Bosons with pair hopping on the hexagonal diamond lattice at filling 1/2

Each site of the infinite hexagonal diamond lattice (puckered honeycomb layers, joined by axial bonds) holds any number of bosons, n = b†b. A site has 3 layer bonds and 1 axial bond.
H = −Σ_layer K_ij − ½ Σ_axial K_ij + Σ u_i, with K_ij = b_i†b_j + 0.2b_i†²b_j² + h.c. and u = (3/2)n(n − 1).
Bound e, the lowest energy per site at mean density ⟨n⟩ = 1/2.

Bounds and percentage ranges are rounded outwards (lower ends down, upper ends up). Gaps and other percentages come from the printed numbers.

Anderson's bound writes H as a sum of overlapping cluster Hamiltonians h, each at least its lowest level. A chemical potential handles the density: replacing u by v = u + 3n shifts e by 1.5. Each h conserves N = Σ n, so small N can be diagonalized (levels at or near the minimum are rounded down, to certified floors). For the tail of large N, h is bounded by a sum of one-site floors, since K_ij ≤ κ_i + κ_j with κ = 0.8n + 0.2n².
A layer bond has h = −K₁₂ + (2/7)(v₁ + v₂). On |1, 1⟩, |2, 0⟩ (symmetrized) it is [12/7, −2; −2, 76/35]. For N = 0…2 the lowest levels are 0, −0.1429, −0.07. For whole n the floor is (8/35)n² − (13/35)n ≥ 0.3n − 31/70 on each end, so h ≥ 0.3N − 31/35, which is at least 0.0142 from N = 3 on.
An axial bond has 1/2 times the h of a layer bond.
So e ≥ −1.5 + 3/2 × (−0.1429) + 1/2 × (−0.0715) ≥ −1.751.

For the star of bonds around a site, let h be 0.53u + 1.47n at the centre, plus the mean of 0.4u + 1.26n − 1.5K over its 3 layer neighbours, plus 0.07u + 0.2n − 0.25K for its axial neighbour. For N = 0…5 the lowest levels are 0, −0.119, −0.1736, −0.1736, −0.121, −0.017, and none is below 0.138 from there to N = 8. For whole n the floor is 0.445n² − 0.725n ≥ 0.12n − 0.4 on the centre, 0.1n² − 0.18n ≥ 0.12n − 0.2 on each of 3 tips and 0.055n² − 0.105n ≥ 0.12n − 0.23 on one tip, so h ≥ 0.12N − 1.23, which is at least −0.15 from N = 9 on. The stars add up to H with u replaced by u + 2.93n, so e ≥ −1.465 − 0.1736 ≥ −1.639.

Trial states bound e from above. The best Gutzwiller product of one-site states that was found has probabilities P(0), P(1), … ≈ 0.582, 0.344, 0.066, 0.007, 0.001, <0.001, … with |⟨b⟩| = 0.70. From its unrounded amplitudes, on-site energy 0.273 and hopping −1.852 give e ≤ −1.579. Products of clusters of 2 sites, holding 1/3 of the layer bonds, give −1.581. Those of 4 sites, holding 1/2 of the layer bonds, give −1.582.

In the table, a cluster's bonds first have equal weights within a class, each with its share of its ends. Then each u, n and bond gets its own weight. The chemical potential is optimized for every entry. Sectors up to the listed N are certified one by one, on symmetric states, which hold the lowest level by Perron–Frobenius. A double star is a bond and every bond that touches it. Gaps from the reweighted bounds to −1.582 are relative to T = 1.85, the size of the hopping energy in the cluster product.
clusters | sites | N ≤ | states in the largest sector | e ≥ (equal) | e ≥ (reweighted) | gap | seconds
bonds | 2, 2 | 24 | 13 | −1.751 | −1.751 | 9.1% | 0.2
stars | 5 | 8 | 136 | −1.639 | −1.639 | 3.1% | 0.2
hexagons | 6, 6 | 9 | 518 | −1.639 | −1.639 | 3.1% | 0.3
double stars | 8, 8 | 17 | 58773 | −1.626 | −1.623 | 2.2% | 28

Once averaged over the lattice's symmetries, a state has the same ⟨n⟩, ⟨u⟩ and ⟨K⟩ throughout each class, and reweighting exploits that. The optimum of the equally weighted double stars has these uncertified averages (leaving out a cluster whose bonds' best weights are nearly 0, where any missing share lies):
part | averages | its best share of the class's u or K
α: 2 sites of degree 4 | ⟨n⟩ = 0.50, ⟨u⟩ = 0.204 | 0.68
β: 4 sites of degree 1 | ⟨n⟩ = 0.50, ⟨u⟩ = 0.192 | 0.25
γ: 2 sites of degree 1 | ⟨n⟩ = 0.50, ⟨u⟩ = 0.188 | 0.06
1 layer bond α–α | ⟨K⟩ = 1.03 | 0.37
4 layer bonds α–β | ⟨K⟩ = 1.05 | 0.62
2 axial bonds α–γ | ⟨K⟩ = 1.04 | 0.99
After reweighting, ⟨u⟩ = 0.204 on sites, ⟨K⟩ = 1.04 on layer bonds and ⟨K⟩ = 1.04 on axial bonds. Leaving the weights of n, of u or of the bonds unoptimized gives −1.625, −1.625 or −1.626. With all weights free, also making equivalent sites agree on every P(n) up to n = 4 adds nothing visible. Thus −1.623 ≤ e ≤ −1.582, and the Gutzwiller bound is too high by 0.16% to 2.4% of T.

With the hopping scaled by s, using reweighted stars:
s | e ≥ | Gutzwiller e ≤ | its largest |⟨b⟩|
1/4 | −0.337 | −0.288 | 0.63
1/2 | −0.748 | −0.683 | 0.68
3/4 | −1.188 | −1.121 | 0.70
5/4 | −2.096 | −2.046 | 0.71
As e is concave in s, the true hopping energy at s = 1 is at least (−2.096 + 1.582)/0.25 = −2.056 and at most (−1.582 + 0.748)/0.5 = −1.668.